Two-photon Rabi model with a Kerr term: can a converged truncation be trusted?

A doublet (σz = ±1, σ₊ = σ₋† = |↑⟩⟨↓|) couples to an untruncated oscillator a. In units of a's quantum,
H = a†a + 4σz + 0.0001a†²a² + 0.51(a² + a†²)(σ₊ + σ₋).
Among the states that H connects to |1,↓⟩ (one quantum), the lowest level seems to settle when a few are kept. Is that plateau the sector's ground energy?

Bounds are rounded outwards (lower ones down, upper ones up). Gaps and percentages come from the printed numbers, and the percentage for the plateau is rounded up.

a²σ₊ annihilates |1,↓⟩, and a†²σ₊ and a†²σ₋ alternately generate |1,↓⟩, |3,↑⟩, |5,↓⟩, |7,↑⟩, |9,↓⟩, …. In this chain d(n) = ⟨n|H|n⟩ and β(n) = ⟨n−1|H|n⟩², counting sites from 0.
|4j+1,↓⟩: d(2j) = (4j+1) − 4 + 0.0001(4j+1)(4j) = 0.0016j² + 4.0004j − 3, β(2j) = 0.2601(4j+1)(4j).
|4j+3,↑⟩: d(2j+1) = (4j+3) + 4 + 0.0001(4j+3)(4j+2) = 0.0016j² + 4.002j + 7.0006, β(2j+1) = 0.2601(4j+3)(4j+2).
Thus d = −3, 7.0006, 1.002, 11.0042, 5.0072, 15.011, 9.0156, 19.021, … and β = 0, 1.5606, 5.202, 10.9242, 18.7272, 28.611, 40.5756, 54.621, ….

Cut after sites 1, 2, 3, 4, 6 and 8, the chain gives the upper bounds −3.153688, −3.174761, −3.180284, −3.181690, −3.182278 and −3.182347.

Further along, a flat wave of alternating sign has about this energy:
n | (d(n) + d(n+1))/2 | β(n+1) | β(n+2) | mean d minus both √β
2 | 6.0031 | 10.9242 | 18.7272 | −1.63
4 | 10.0091 | 28.611 | 40.5756 | −1.71
10 | 22.0463 | 131.6106 | 156.06 | −1.92
20 | 42.1723 | 469.7406 | 514.998 | −2.19
40 | 82.6643 | 1770.2406 | 1857.114 | −2.50
100 | 206.0603 | 10665.6606 | 10877.382 | −1.51
200 | 418.1203 | 42137.7606 | 42557.562 | 6.55
400 | 866.2403 | 167505.9606 | 168341.922 | 46.7

For any weight q > 0, a link can lower the energy by at most qψ(n)² + (β/q)ψ(n−1)², by a completed square. So H ≥ diag R, with R(n) = d(n) − q(n) − β(n+1)/q(n+1) and q(0) = 0. The weights q(2j) = 0.5(4j+1) and q(2j+1) = 0.51(4j+3) give, for n ≥ 1,
R(2j) = 0.0016j² + 4.0004j − 3 − 0.5(4j+1) − 0.51(4j+2) = 0.0016j² − 0.0396j − 4.52,
R(2j+1) = 0.0016j² + 4.002j + 7.0006 − 0.51(4j+3) − 0.5202(4j+4) = 0.0016j² − 0.1188j + 3.3898.
So the lowest energy is E ≥ R(24) = −4.7648.

Now keep up to 87 sites exact. Positive Schur pivots on those sites prove each lower bound. With S = d(0) − E ≈ 0.182:
last site kept | lower (pivots) | upper (chain cut there) | gap/S | time
10 | −4.77 (tail) | −3.18 | 8.7 | 5 ms
20 | −4.77 (tail) | −3.18 | 8.7 | 5 ms
34 | −4.72 (tail) | −3.18 | 8.5 | 7 ms
50 | −4.47 (tail) | −3.18 | 7.1 | 9 ms
68 | −3.95 (tail) | −3.18 | 4.2 | 10 ms
86 | −3.1823608717 | −3.1823608716 | 5.5e-10 | 9 ms
(tail): set by the least R further out.

So the plateau is the lowest level, to within 0.008% of S. The last trial state peaks on site 0, |1,↓⟩, with ⟨a†a⟩ ≈ 1.09 and ⟨σz⟩ ≈ −0.957 (uncertified). The first bound is short by 869% of S.